Building Bazley's bound for ¹Σ⁺, ³Σ⁺ and ³Π in LiH₃⁴⁺ (line, R = 0.8 bohr)

Two electrons move in the continuum around fixed nuclei: Li, H(1), H(2) and H(3) lie on a line in that order, with spacing R, where R = 0.8. In atomic units Ĥ = h₁ + h₂ + 1/r₁₂, with h = −∇²/2 − 3/r_Li − 1/r_H(1) − 1/r_H(2) − 1/r_H(3). Energies omit the nuclear repulsion, 2·1/0.8 + 3/0.8 + 1/1.6 + 3/1.6 + 3/2.4 = 10. The point group is C∞v, of whose rotations about the z axis only multiples of 45° are used to sort the states. In each of the sectors ¹Σ⁺ (totally symmetric), ³Σ⁺ and ³Π (transforming like x), the levels are E₀ ≤ E₁ ≤ …, with each multiplet counted once. Which configurations carry the lower bound on E₀?

Bounds are rounded outwards (lower ones down, upper ones up). Gaps and percentages come from the printed numbers.

The states of h below −0.95 are counted by the eigenvalues above 1 of its Birman–Schwinger kernel. Expanding that in 2024 Sturmians, with a bound on the rest, shows that eigenvalue number 28 is at most 0.973, so there are only 27: 9×σ + 5×π + 3×δ + φ. Gaussian orbitals |i⟩ approximate those, and 2×π + 4×σ more, marked °, allow for correlation. Bounds on their residuals prove h ≥ Σ eᵢ|i⟩⟨i| − 0.95(1 − P), where P projects on all 35. These are the main ones used below, with their radius about the centre of charge, their mean inverse distance from each kind of centre (which shows where they sit) and their e:

orbital | √⟨r²⟩ | ⟨1/r_Li⟩ | ⟨1/r_H(1)⟩ | ⟨1/r_H(2)⟩ | ⟨1/r_H(3)⟩ | e
1σ | 0.896 | 2.92 | 1.41 | 0.69 | 0.44 | −6.880
2σ | 1.07 | 0.97 | 1.37 | 1.55 | 0.93 | −4.296
1π | 1.43 | 0.89 | 0.89 | 0.68 | 0.48 | −2.900
3σ | 1.63 | 0.80 | 1.03 | 0.96 | 1.17 | −2.824
4σ | 2.0 | 0.87 | 0.63 | 0.51 | 0.44 | −2.400
2π | 2.0 | 0.59 | 0.60 | 0.65 | 0.59 | −1.954
5σ | 2.4 | 0.54 | 0.58 | 0.67 | 0.50 | −1.876
3π | 3.0 | 0.46 | 0.48 | 0.40 | 0.33 | −1.492
6σ | 3.1 | 0.47 | 0.56 | 0.51 | 0.52 | −1.409
8σ | 3.5 | 0.42 | 0.36 | 0.35 | 0.35 | −1.252
6π° | 2.1 | 0.86 | 1.05 | 0.75 | 0.48 | −0.794
10σ° | 2.2 | 1.11 | 1.51 | 1.08 | 0.63 | −0.625
12σ° | 2.2 | 1.65 | 0.87 | 0.75 | 0.82 | −0.353
7π° | 2.2 | 1.29 | 0.87 | 0.67 | 0.46 | −0.251
13σ° | 2.0 | 1.71 | 1.24 | 0.79 | 0.84 | 0.105

Without repulsion a configuration has its bare energy, the sum of its e. A state with an electron outside P is only known to lie above −6.880 − 0.95 = −7.830, a ceiling on every bound from these orbitals. Bazley's projection restores part of the repulsion: by Cauchy–Schwarz, 1/r₁₂ is at least the operator that is (Q r₁₂ Q)⁻¹ on a set Q of configurations and 0 elsewhere, so that replacement lowers every level. A bound is set either by an eigenvalue of the matrix inside Q or by something left outside. Q starts from the lowest configuration. Each later step adds the lowest one outside if that holds the bound down, and otherwise the one that gains most at that step. The first few give a certificate: with their bare energies D on a diagonal and a rounded matrix M ≥ Q r₁₂ Q, completing squares in D + M⁻¹ − x leaves as many negative ones as there are eigenvalues below x. That is done with the exact M⁻¹ and shown rounded, without terms under 0.0005, and rounding M and x can leave it a little below the table's row for the same configurations. The conclusions use each table's last row, and not these short certificates.

¹Σ⁺ has 13·14/2 (σ⊗σ) + 7·8/2 (π⊗π) + 3·4/2 (δ⊗δ) + 1·2/2 (φ⊗φ) = 126 configurations. From above, 256 correlated Gaussians give −12.0713, which leaves 1.6887 to recover from bare (1σ)².

added to Q | its bare energy | bound set by | E₀ ≥ | recovered
(1σ)² | −6.880 − 6.880 = −13.760 | Q's matrix | −12.408 | 80.1%
1σ 4σ | −6.880 − 2.400 = −9.280 | Q's matrix | −12.378 | 81.8%
1σ 2σ | −6.880 − 4.296 = −11.176 | Q's matrix | −12.352 | 83.4%
1σ 12σ° | −6.880 − 0.353 = −7.233 | Q's matrix | −12.336 | 84.3%
1σ 13σ° | −6.880 + 0.105 = −6.775 | Q's matrix | −12.319 | 85.3%
1σ 8σ | −6.880 − 1.252 = −8.132 | Q's matrix | −12.301 | 86.4%
1σ 5σ | −6.880 − 1.876 = −8.756 | Q's matrix | −12.293 | 86.9%
all 126 |  | Q's matrix | −12.197 | 92.6%

For the first three, with x = −12.354:

rows of M | rows of M⁻¹, to four decimals | diagonal of D + M⁻¹ − x
0.740  −0.183  −0.167 | 1.4299  0.1552  0.1778 | 0.0239
−0.183  1.755  −0.060 | 0.1552  0.5875  0.0438 | 3.6615
−0.167  −0.060  1.395 | 0.1778  0.0438  0.7400 | 1.9180

The quadratic form is about 3.661(v₂ + 0.042v₁ + 0.012v₃)² + 1.917(v₃ + 0.092v₁)² + 0.0011v₁². Outside Q nothing is below 1σ 3σ at −9.704, so E₀ ≥ −12.354, against the table's −12.352.

³Σ⁺ has 13·12/2 (σ⊗σ) + 7·6/2 (π⊗π) + 3·2/2 (δ⊗δ) = 102 configurations. From above, 256 correlated Gaussians give −10.4581, which leaves 0.7179 to recover from bare 1σ 2σ.

added to Q | its bare energy | bound set by | E₀ ≥ | recovered
1σ 2σ | −6.880 − 4.296 = −11.176 | Q's matrix | −10.531 | 89.8%
1σ 3σ | −6.880 − 2.824 = −9.704 | Q's matrix | −10.509 | 92.9%
2σ 3σ | −4.296 − 2.824 = −7.120 | Q's matrix | −10.500 | 94.2%
1σ 6σ | −6.880 − 1.409 = −8.289 | Q's matrix | −10.498 | 94.4%
1σ 10σ° | −6.880 − 0.625 = −7.505 | Q's matrix | −10.496 | 94.7%
1σ 5σ | −6.880 − 1.876 = −8.756 | Q's matrix | −10.493 | 95.1%
1σ 13σ° | −6.880 + 0.105 = −6.775 | Q's matrix | −10.491 | 95.4%
all 102 |  | Q's matrix | −10.468 | 98.6%

For the first three, with x = −10.501:

rows of M | rows of M⁻¹, to four decimals | diagonal of D + M⁻¹ − x
1.549  −0.395  −0.230 | 0.6914  0.1366  0.0737 | 0.0164
−0.395  1.917  0.152 | 0.1366  0.5520  −0.0280 | 1.3490
−0.230  0.152  1.876 | 0.0737  −0.0280  0.5444 | 3.9254

The quadratic form is about 3.925(v₃ + 0.019v₁ − 0.007v₂)² + 1.349(v₂ + 0.102v₁)² + 0.0010v₁². Outside Q nothing is below 1σ 4σ at −9.280, so E₀ ≥ −10.501, against the table's −10.500.

³Π has 13·7 (σ⊗π) + 7·3 (π⊗δ) + 3·1 (δ⊗φ) = 115 configurations. From above, 256 correlated Gaussians give −9.0344, which leaves 0.7456 to recover from bare 1σ 1π.

added to Q | its bare energy | bound set by | E₀ ≥ | recovered
1σ 1π | −6.880 − 2.900 = −9.780 | Q's matrix | −9.111 | 89.7%
1σ 3π | −6.880 − 1.492 = −8.372 | Q's matrix | −9.099 | 91.3%
1σ 6π° | −6.880 − 0.794 = −7.674 | Q's matrix | −9.089 | 92.7%
1π 4σ | −2.900 − 2.400 = −5.300 | Q's matrix | −9.084 | 93.3%
1σ 2π | −6.880 − 1.954 = −8.834 | Q's matrix | −9.080 | 93.9%
1σ 7π° | −6.880 − 0.251 = −7.131 | Q's matrix | −9.077 | 94.3%
2σ 2π | −4.296 − 1.954 = −6.250 | Q's matrix | −9.074 | 94.7%
all 115 |  | Q's matrix | −9.051 | 97.8%

For the first three, with x = −9.09:

rows of M | rows of M⁻¹, to four decimals | diagonal of D + M⁻¹ − x
1.494  −0.335  −0.165 | 0.7052  0.1098  0.1014 | 0.0152
−0.335  2.804  −0.706 | 0.1098  0.4103  0.1611 | 1.1283
−0.165  −0.706  1.911 | 0.1014  0.1611  0.5915 | 2.0075

The quadratic form is about 2.008(v₃ + 0.051v₁ + 0.080v₂)² + 1.115(v₂ + 0.091v₁)² + 0.0008v₁². Outside Q nothing is below 1σ 2π at −8.834, so E₀ ≥ −9.09, against the table's −9.089.

Taking out of the full Q every configuration with an orbital of one symmetry lowers the bounds by:

orbitals | ¹Σ⁺ | ³Σ⁺ | ³Π
σ | 1.563 (to bare (1σ)²) | 0.708 (to bare 1σ 2σ) | 0.729 (to bare 1σ 1π)
π | 0.037 | 0.004 | 0.729 (to bare 1σ 1π)
δ | under 0.001 | under 0.001 | 0.003
φ | under 0.001 | unused | under 0.001

The full bounds took 50 s. In the vector that attains each (uncertified), the slack comes from the projected repulsion and from replacing h by e. Those two parts reach from the unrounded bound up to that vector's own true energy, and so need not add up to the gap to the Gaussians' upper bound. That gap is also given relative to the ionization energy (the ion's ground energy, from a separate trial function, less this level's upper bound: −6.878 + 12.071 = 5.193 for ¹Σ⁺, −6.878 + 10.458 = 3.580 for ³Σ⁺, −6.878 + 9.034 = 2.156 for ³Π).

sector | leading weights | true − projected repulsion | ⟨h₁ + h₂⟩ − bare | gap
¹Σ⁺ | (1σ)² 0.976, 1σ 2σ 0.014, 1σ 4σ 0.0046 | 1.6078 − 1.4741 = 0.1337 | 0.0099 | 0.1257 (2.4%)
³Σ⁺ | 1σ 2σ 0.983, 1σ 3σ 0.014, 2σ 3σ 0.00056 | 0.6849 − 0.6779 = 0.0070 | 0.0035 | 0.0099 (0.28%)
³Π | 1σ 1π 0.966, 1σ 2π 0.018, 1σ 3π 0.010 | 0.6985 − 0.6854 = 0.0131 | 0.0075 | 0.0166 (0.77%)